Gap of a valence-bond solid of spin 4

An infinite chain of sites A of spin 4 has H = Σhᵢ, with h = P(5) + P(6) + P(7) + P(8) on each bond, where P(J) projects two neighbours on total spin J. Bound the bulk gap Δ.

All bounds are rounded outwards (lower ones down, upper ones up). The factor after “at least” comes from the printed bounds, and is rounded down.

The ground state Ω has n = 4 spin-½ singlets on AA, which caps J at 4, and is unique by the AKLT argument. With x = Sᵢ·Sᵢ₊₁:
AA: J = 0, 1, 2, 3, 4, 5, 6, 7, 8 has x = −20, −19, −17, −14, −10, −5, 1, 8, 16

Upper bounds. The single mode ΣuᵢSᵢᶻΩ is orthogonal to Ω. Sᵢᶻ raises a bond's total spin J by at most 1, so the bond costs K|uᵢ − uᵢ₊₁|², with K the product of the top J's probability, the mean squared matrix element and the first penalty. Correlations are ⟨SᵢᶻSⱼᶻ⟩ = (Sᵢ+1)(Sⱼ+1)/3 times −n/(n+2) for each bond between.
bond | J: probability | squared element | K | −n/(n+2)
AA | 0: 1/9, 1: 5/18, 2: 275/882, 3: 55/252, 4: 143/1764 | 4 → 5: 70/27 | 715/3402 | −2/3
For uᵢ = (−1)ⁱ a cell has energy 1430/1701 and squared norm 40, so Δ ≤ 143/6804. Optimizing a plane wave that alters Ω's matrix-product tensors on 1, 2 sites (20, 160 parameters, 0.2 s) gives Δ ≤ 143/6804, 0.00960 at a phase per cell of π. On 1 site, waves with Sᶻ = 0, 1, 2 give 143/6804, 143/6804, 0.0387.

On three sites the penalized spins of the two bonds overlap by 6j symbols. The lowest sectors of h₁ + h₂ with several states in which both bonds can be penalized:
sites | total spin | bond spins | overlaps | least nonzero level
AAA | 1 | 5 × 5 | [[2/9]] | 7/9
AAA | 2 | 5,6 × 5,6 | [[1/2,√110/66], [√110/66,1/33]] | (198E² − 291E + 91)(198E² − 501E + 301) = 0, E = 0.4513
AAA | 3 | 5,6,7 × 5,6,7 | [[31/52,5√143/156,5√66/429], [5√143/156,17/132,√78/429], [5√66/429,√78/429,1/429]] | (13068E³ − 29700E² + 19179E − 2548)(13068E³ − 48708E² + 57195E − 21554) = 0, E = 0.1781
AAA | 4 | 5,6,7,8 × 5,6,7,8 | [[13/36,241√143/5148,2√165/99,4√187/1287], [241√143/5148,601/1980,38√195/6435,4√221/6435], [2√165/99,38√195/6435,1/66,√255/12870], [4√187/1287,4√221/6435,√255/12870,1/12870]] | 0.04121
AAA | 5 | 5,6,7,8 × 5,6,7,8 | [[−3/26,7√1001/429,√39270/429,√374/143], [7√1001/429,82/165,√6630/390,√3094/1430], [√39270/429,√6630/390,47/858,√105/1430], [√374/143,√3094/1430,√105/1430,1/1430]] | 0.004313
AAA | 6 | 5,6,7,8 × 5,6,7,8 | [[−6/13,√4862/429,5√1122/286,√7106/286], [√4862/429,19/33,9√39/143,√247/143], [5√1122/286,9√39/143,41/286,√57/286], [√7106/286,√247/143,√57/286,1/286]] | (E − 2)(155727E³ − 352110E² + 216326E − 19992)(155727E³ − 582252E² + 676610E − 250036) = 0, E = 0.1117
AAA | 7 | 5,6,7,8 × 5,6,7,8 | [[−53/234,−√715/78,8√627/429,2√95/39], [−√715/78,25/66,4√3705/429,2√2717/429], [8√627/429,4√3705/429,85/286,5√165/858], [2√95/39,2√2717/429,5√165/858,1/78]] | (E − 2)²(14157E² − 21769E + 7514)(14157E² − 34859E + 20604) = 0, E = 0.5232
AAA | 8 | 5,6,7,8 × 5,6,7,8 | [[1/2,−√19019/286,0,2√19/13], [−√19019/286,−3/22,4√429/143,√(28/143)], [0,4√429/143,1/2,√21/26], [2√19/13,√(28/143),√21/26,1/26]] | 129/143
AAA | 9 | 5,6,7,8 × 5,6,7,8 | [[−2/13,√26/13,−3√30/26,√286/26], [√26/13,−3/5,√195/65,√11/5], [−3√30/26,√195/65,17/26,√2145/130], [√286/26,√11/5,√2145/130,1/10]] | 2
AAA | 10 | 6,7,8 × 6,7,8 | [[4/15,−√330/30,√506/30], [−√330/30,1/2,√345/30], [√506/30,√345/30,7/30]] | 2
AAA | 11 | 7,8 × 7,8 | [[−1/2,√3/2], [√3/2,1/2]] | 2
Over all sectors, listed or not, the nonzero levels are at least 0.0043 on AAA. As H² ≥ Σ(hᵢ + hᵢ₊₁)² − Σhᵢ², and h² is at most its largest weight times h, H² ≥ γH holds with γ = 0.0043 + 0.0043 − 1, which is not positive.

Lower bounds. Let εₘ be the least nonzero level of m consecutive terms with open ends. Terms more than 1 apart commute, so their products are ≥ 0, and ‖h‖ ≤ 1. Squaring the block and adding its translates, as Knabe did, then gives Δ ≥ (mεₘ − 1)/(m − 1), which no length below makes positive. More flexibly, a semidefinite program makes Σᵢⱼhᵢhⱼ/(m − |i − j|) − γΣhᵢ/m + Y⊗1 − 1⊗Y ≥ 0 on the block, where Y acts on the excited states of m − 1 terms, within each total spin. Over all translates Y cancels and only distant products are missing, so H² ≥ γH and Δ ≥ γ.
m | largest matrix | εₘ ≥ | its total spin | unknowns in Y | γ | seconds
2 | 9 | 0.00431 | 5 | 4 | fails (≈ −0.99) | 0.05
3 | 54 | 0.00406 | 2 | 190 | fails (≈ −0.15) | 0.8
4 | 400 | 0.00582 | 5 | – | not run | 0.6

So Δ ≤ 0.00960, and none of these lower bounds is positive. The bound from the best explicit u above is too high by a factor of at least 2.1.